Five particles with a logarithmic potential in two dimensions: the lowest level of each permutation symmetry

Five particles of equal mass move in the two-dimensional continuum at zero total momentum, with H = Σpᵢ²/2m + Σv(rᵢⱼ) over 10 pairs and v(r) = ln r. Units are ħ = m = 1. Functions of their positions are sorted by Young diagrams, from the symmetric [5] to the antisymmetric [1,1,1,1,1]. Bound the bottom E of the spectrum for each diagram. Which orderings follow?

Bounds and ranges are rounded outwards (lower ends down, upper ends up). Gaps come from the printed numbers.

Pairs. At zero total momentum H is the sum over pairs of ap² + v with a = 2/5 (Hall–Post), so an even pair is above that operator's lowest even level, and an odd pair above its lowest odd one. These are at least 0.0683 and 0.9280. On average, even pairs outnumber odd ones by the diagram's content, Σ(column − row).
Stars. H is also half the sum, over each choice of a central particle, of the others moving independently around it in ap² + v with a = 1/4 (Lévy-Leblond). They must fill its levels as if each column of the diagram were one kind of fermion. Let Fₙ be the sum of the lowest n states; labels such as 1p count the levels within a partial wave. A column of length n then contributes [(5 − n)Fₙ + nFₙ₋₁]/2. The lowest states are at or above −0.1667 (1s), 0.6930 (1p ×2) and 0.9681 (2s).
diagram | content | even, odd pairs | pairs: E ≥
[5] | 10 | 10, 0 | 0.683
[4,1] | 5 | 7.5, 2.5 | 2.832
[3,2] | 2 | 6, 4 | 4.121
[3,1,1] | 0 | 5, 5 | 4.981
[2,2,1] | −2 | 4, 6 | 5.841
[2,1,1,1] | −5 | 2.5, 7.5 | 7.130
[1,1,1,1,1] | −10 | 0, 10 | 9.280
Stars beat pairs for none of these; for [1,1,1,1,1] they give 2.5 F₄ ≥ 5.468.

Upper bounds come from one determinant for each column, a product that has exactly that symmetry because the columns fill nested sets of oscillator orbitals, the lowest being exp(−r²/2s), filled in the order x, y, xx, xy, …. With Q quanta, their internal kinetic energy is (Q + 4)/2s, and their potential energy is a sum of Talmi integrals Iₖ, the means of v in the densities r²ᵏ exp(−r²/2s). As v is concave in r², any tangent α + λr² lies above it, and that solvable problem bounds E from the same side (envelope theory). The gap to the best lower bound is relative to the trial state's kinetic energy.
diagram | Q | ⟨V⟩ | s | E ≤ | envelope: E ≤ | gap
[5] | 0 | 10I₀ | 0.4 | 0.999 | 3.885 | 6.3%
[4,1] | 1 | (15/2)I₀ + (5/2)I₁ | 0.5 | 3.364 | 6.116 | 11%
[3,2] | 2 | (23/4)I₀ + (7/2)I₁ + (3/4)I₂ | 0.6 | 5.339 | 7.939 | 24%
[3,1,1] | 2 | 5I₀ + 5I₁ | 0.6 | 5.526 | 7.939 | 11%
[2,2,1] | 3 | (7/2)I₀ + (11/2)I₁ + I₂ | 0.7 | 7.297 | 9.481 | 29%
[2,1,1,1] | 4 | (19/8)I₀ + (15/2)I₁ − (17/8)I₂ + (9/4)I₃ | 0.8 | 8.683 | 10.816 | 31%
[1,1,1,1,1] | 6 | (79/8)I₁ − (19/4)I₂ + (39/8)I₃ | 1 | 11.424 | 13.048 | 43%

What follows. The bounds order 19 of the 21 pairs of diagrams, through chains of these steps: [5] is below [4,1]; [4,1] is below [3,2] and [3,1,1]; [3,2] and [3,1,1] are below [2,2,1] and [2,1,1,1]; [2,2,1] and [2,1,1,1] are below [1,1,1,1,1]. The step from [5] to [4,1] costs between 1.83 and 2.69.